Pairing of 33 active electrons in shells of a cubic grain: quasi-spin bounds

The model keeps seven levels at ε = 0, 3, 6, 8, 9, 11, 14 (in model units), with room for 1, 3, 3, 3, 1, 6, 3 time-reversed pairs. Of the 33 electrons, one in level 2 stays unpaired (seniority 1), and its fixed energy 3 is left out. With p_j pairs in level j, and S₊ = Σ S_j₊ creating a pair in any state,
H = 6 p₂ + 12 p₃ + 16 p₄ + 18 p₅ + 22 p₆ + 28 p₇ − G S₊S₋, G = 1.
Bound the lowest energy E in this sector.

Bounds are rounded outwards (lower ones down, upper ones up), and the terms that go into them to the safe side. Gaps come from the printed numbers, unless stated otherwise.

Blocking leaves Ω = 1, 2, 3, 3, 1, 6, 3 places for 16 pairs. The levels are quasi-spins 1/2, 1, 3/2, 3/2, 1/2, 3, 3/2, with S_j₊S_j₋ = p_j(Ω_j − p_j + 1). The Fermi sea p = (1, 2, 3, 3, 1, 6, 0) gives E ≤ 246 − 1·(1·1 + 2·1 + 3·1 + 3·1 + 1·1 + 6·1) = 230. The total quasi-spin is ≤ 19/2, so its Casimir gives S₊S₋ ≤ 16·4 = 64 and E ≥ 246 − 1·64 = 182. The state φ that attains 64 fills each level to 16/19, and has energy (16/19)·330 − 64 ≤ 213.90.

Schur complement. The state φ draws 16 of 19 places without replacement, so its energy variance is (16·3/18)·[6852/19 − (330/19)²] ≤ 157.253. Orthogonal to φ the quasi-spin is ≤ 17/2, so S₊S₋ ≤ 15·3 and H ≥ 246 − 1·45 = 201. With φ's energy rounded down, the lower root of (213.894 − E)(201 − E) = 157.253 gives E ≥ 193.34.

Hole pairs as bosons. The full levels have Σ 2ε_jΩ_j = 330, and S₊S₋ = S₋S₊ + 13. Since Ω_j − p_j ≥ S_j₋S_j₊/Ω_j, Cauchy–Schwarz shows that each of the 3 missing pairs takes away at most z, for any z > 28 with G Σ Ω_j/(z − 2ε_j) ≤ 1. At z = 39.018 that sum is 1·(1/39.018 + 2/33.018 + 3/27.018 + 3/23.018 + 1/21.018 + 6/17.018 + 3/11.018) < 1, so E ≥ 330 − 13 − 3·39.018 ≥ 199.94.

Two-level pieces. Write H as a sum of six pieces, each with one step of the spectrum and a share of G, so that E is at least the sum of their minima. With q pairs above level k, a piece is tridiagonal in q, for two quasi-spins that Perron–Frobenius makes maximal.
k | piece | quasi-spins | q | lowest ≥
1 | 6 q − 0.01 S₊S₋ | 1/2, 9 | 15 to 16 | 89.389
2 | 6 q − 0.01 S₊S₋ | 3/2, 8 | 13 to 16 | 77.447
3 | 4 q − 0.17 S₊S₋ | 3, 13/2 | 10 to 13 | 31.035
4 | 2 q − 0.12 S₊S₋ | 9/2, 5 | 7 to 10 | 8.141
5 | 4 q − 0.27 S₊S₋ | 5, 9/2 | 6 to 9 | 11.071
6 | 6 q − 0.42 S₊S₋ | 8, 3/2 | 0 to 3 | −14.032
Piece 1 has diagonal (89.39, 95.52) and off-diagonal −0.01·(√48). Shifted by −89.389, its pivots are 0.00100, 1.3 > 0.
Piece 2 has diagonal (77.45, 83.54, 89.67, 95.84) and off-diagonal −0.01·(√126, √120, √48). Shifted by −77.447, its pivots are 0.00300, 1.89, 12.2, 18 > 0.
Piece 3 has diagonal (32.18, 36.69, 41.88, 47.75) and off-diagonal −0.17·(√198, √240, √156). Shifted by −31.035, its pivots are 1.15, 0.657, 0.295, 1.4 > 0.
Summing all six, E ≥ 203.05.

Barta. No off-diagonal element of H is positive, so E is at least the least local energy Hψ/ψ of any ψ > 0. With the amplitude Π x_j^p_j on each placement of the 16 pairs, Hψ/ψ = Σ 2ε_j p_j − G[16 + (Σ p_j/x_j)(Σ (Ω_j − p_j) x_j)]. For x = 1, 0.8479, 0.6929, 0.5903, 0.5394, 0.4364, 0.2826, the five lowest of the 69 fillings p and the highest are
(1, 2, 3, 3, 1, 6, 0): 246 − 1·(16 + 28.374·0.8478) ≥ 205.94
(0, 0, 3, 3, 1, 6, 3): 318 − 1·(16 + 35.631·2.6958) ≥ 205.94
(1, 0, 2, 3, 1, 6, 3): 306 − 1·(16 + 35.188·2.3887) ≥ 205.94
(1, 2, 0, 3, 1, 6, 3): 294 − 1·(16 + 34.66·2.0787) ≥ 205.95
(1, 2, 3, 0, 1, 6, 3): 282 − 1·(16 + 33.907·1.7709) ≥ 205.95
(0, 2, 3, 3, 1, 6, 1): 274 − 1·(16 + 30.912·1.5652) ≥ 209.61
So E ≥ 205.94.

The projected BCS state (S₁₊ + 0.83 S₂₊ + 0.67 S₃₊ + 0.56 S₄₊ + 0.51 S₅₊ + 0.41 S₆₊ + 0.27 S₇₊)¹⁶|blocked⟩/16! has a squared norm of about 3.96×10⁻⁷, the t¹⁶ coefficient of (1 + t) (1 + 0.6889 t)² (1 + 0.4489 t)³ (1 + 0.3136 t)³ (1 + 0.2601 t) (1 + 0.1681 t)⁶ (1 + 0.0729 t)³. It has ⟨p⟩ ≈ 0.965, 1.90, 2.77, 2.68, 0.875, 4.89, 1.91 and, from unrounded values, Σ 2ε_j⟨p_j⟩ ≤ 264.50718 and ⟨S₊S₋⟩ ≥ 57.7598, so E ≤ 264.50718 − 1·57.7598 ≤ 206.7474. Barta's least and greatest local energies Hψ/ψ for a converged ψ > 0 (69 components, 30 ms) give 206.7423 ≤ E ≤ 206.7424, with ⟨p⟩ ≈ 0.965, 1.90, 2.77, 2.69, 0.875, 4.88, 1.92. That upper bound is a gain of 23.2576 on the sea, of which this projected state misses 0.021%.

The column G = 1 gives the gap from each lower bound above to 206.7424, as a share of that gain. The other two use their own gains, and retuned, unrounded bounds.
method | G = 0.25 | G = 1 | G = 4 | time
Casimir | 2007% | 106% | 18% | <1 ms
Schur | 2034% | 58% | 0.82% | <1 ms
bosons | 47% | 29% | 11% | 0.2 s
two-level pieces | 173% | 16% | 1.0% | 0.2 s
Barta | 124% | 3.5% | 0.14% | 60 ms